Quantum Max Cut on a graph with 8 vertices and 15 edges

On 8 qubits, hᵢⱼ = (1 − SWAPᵢⱼ)/2 projects on a singlet. Bound the top eigenvalue λ of Σ hᵢⱼ over the 15 edges 1–2, 1–7, 1–8, 2–3, 2–4, 2–8, 3–4, 3–6, 4–5, 5–6, 5–7, 5–8, 6–7, 6–8, 7–8.

Bounds are rounded outwards (lower ones down, upper ones up). Percentages come from the printed bounds, and the share of λ that the matching achieves is rounded down.

Any state's score bounds λ from below. A maximum cut, {1,4,6,8} | {2,3,5,7}, misses 1–8, 2–3, 5–7, 6–8, and scores 11/2 as a product state. Singlets on the matching 1–2, 3–6, 4–5, 7–8 leave 1/4 on the other edges, and score 4 + 11/4 = 6.75.

From above, a star of d edges has Σh ≤ (d+1)/2, so the positive parts of 2⟨h⟩ − 1 form a fractional matching. Its dual, yᵢ + yⱼ ≥ 1 with y = 1/2 on every vertex, gives λ ≤ (15 + 4)/2 = 9.5.

Squares of Hermitian operators are nonnegative, and expand by h² = h and {hᵢⱼ, hᵢₖ} = (hᵢⱼ + hᵢₖ − hⱼₖ)/2. Images are under (3 4)(5 6).
  (3 − 2(h₁₂ + h₁₇) − h₁₈)² = 9 − 5(h₁₂ + h₁₇) − 3h₁₈ − 2h₂₇ − (h₂₈ + h₇₈), weight 21
  (3 − (h₁₂ + h₂₃ + h₂₄) − 2h₂₈)² = 9 − 3(h₁₂ + h₂₃ + h₂₄) − 5h₂₈ − 0.5(h₁₃ + h₁₄ + h₃₄) − (h₁₈ + h₃₈ + h₄₈), weight 13
  (6 − 3h₂₃ − 2h₃₄ − 4h₃₆)² = 36 − 18h₂₃ − 13h₃₄ − 22h₃₆ − 3h₂₄ − 6h₂₆ − 4h₄₆, weight 6, 2 images
  (6 − 3(h₃₆ + h₆₈) − 2(h₅₆ + h₆₇))² = 36 − 16.5(h₃₆ + h₆₈) − 12(h₅₆ + h₆₇) − 3(h₃₅ + h₃₇ + h₅₈ + h₇₈) − 4.5h₃₈ − 2h₅₇, weight 11, 2 images
  (8 − 5h₁₇ − 3(h₅₇ + h₆₇) − 4h₇₈)² = 64 − 30h₁₇ − 21(h₅₇ + h₆₇) − 26h₇₈ − 7.5(h₁₅ + h₁₆) − 10h₁₈ − 4.5h₅₆ − 6(h₅₈ + h₆₈), weight 7
  (6 − 3(h₂₈ + h₅₈ + h₆₈) − 2h₇₈)² = 36 − 15(h₂₈ + h₅₈ + h₆₈) − 11h₇₈ − 4.5(h₂₅ + h₂₆ + h₅₆) − 3(h₂₇ + h₅₇ + h₆₇), weight 4
  (3 − 2(h₁₂ + h₁₈ + h₂₈))² = 9 − 6(h₁₂ + h₁₈ + h₂₈), weight 28
  (3 − 2(h₂₃ + h₂₄ + h₃₄))² = 9 − 6(h₂₃ + h₂₄ + h₃₄), weight 25
The weighted sum is ≥ 0, with constant 21×9 + 13×9 + 2×6×36 + 2×11×36 + 7×64 + 4×36 + 28×9 + 25×9 = 2599. Dropping non-edges, each coefficient of −h should reach 314:
  1–2: 21×5 + 13×3 + 28×6 = 312, short by 2
  1–7: 21×5 + 7×30 = 315
  1–8: 21×3 + 13×1 + 7×10 + 28×6 = 314
  2–3, 2–4: 13×3 + 6×18 + 6×3 + 25×6 = 315
  2–8: 21×1 + 13×5 + 4×15 + 28×6 = 314
  3–4: 13×0.5 + 2×6×13 + 25×6 = 312.5, short by 1.5
  3–6, 4–5: 6×22 + 11×16.5 = 313.5, short by 0.5 each
  5–6: 2×11×12 + 7×4.5 + 4×4.5 = 313.5, short by 0.5
  5–7, 6–7: 11×2 + 11×12 + 7×21 + 4×3 = 313, short by 1 each
  5–8, 6–8: 11×3 + 11×16.5 + 7×6 + 4×15 = 316.5
  7–8: 21×1 + 2×11×3 + 7×26 + 4×11 = 313, short by 1
Since h ≤ 1, λ ≤ (2599 + 8)/314 < 8.3026.

Diagonalization certifies 7.71195 ≤ λ ≤ 7.71196. Measured from the lower end, the stars are 23% off and these squares 7.7%. At level k of a hierarchy, a semidefinite program finds the best sum of squares of degree-k polynomials in Paulis or swaps:
  Pauli level 1 (18 moments): λ ≤ 9.4426, 22% off
  swap level 1 (132 moments): λ ≤ 7.7984, 1.1% off
  Pauli level 2 (132 moments, 0.1 s): λ ≤ 7.7422, 0.39% off
  swap level 1 plus products of two edges (354 moments, 0.4 s): λ ≤ 7.71196, <0.001% off

Uncertified ⟨h⟩ at swap level 1 (in brackets, the top eigenstate), for one edge of each symmetry class: 0.49 (0.44) on 1–2, 0.85 (0.92) on 1–7, 0.23 (0.16) on 1–8, 0.46 (0.44) on 2–3, 0.72 (0.80) on 2–8, 0.49 (0.48) on 3–4, 0.81 (0.83) on 3–6, 0.45 (0.48) on 5–6, 0.37 (0.31) on 5–7, 0.45 (0.44) on 5–8, 0.40 (0.41) on 7–8.

Total spin 4 scores 0. For each lower total spin S, the top eigenvalue, and its bound from swap level 1 with ⟨hS²⟩ = S(S+1)⟨h⟩ imposed:
  S = 3, irrep [7,1], dimension 8 − 1 = 7: x/2 ≈ 3.196, where x³ − 13x² + 51x − 56 = 0; bound 3.200
  S = 2, irrep [6,2], dimension 28 − 8 = 20: 5.395; bound 5.558
  S = 1, irrep [5,3], dimension 56 − 28 = 28: 6.875; bound 7.110
  S = 0, irrep [4,4], dimension 70 − 56 = 14: 7.712; bound 7.785
Only S = 0 has a bound reaching λ.

By the printed squares alone, the matching achieves 6.75/8.3026 ≥ 81.2% of λ.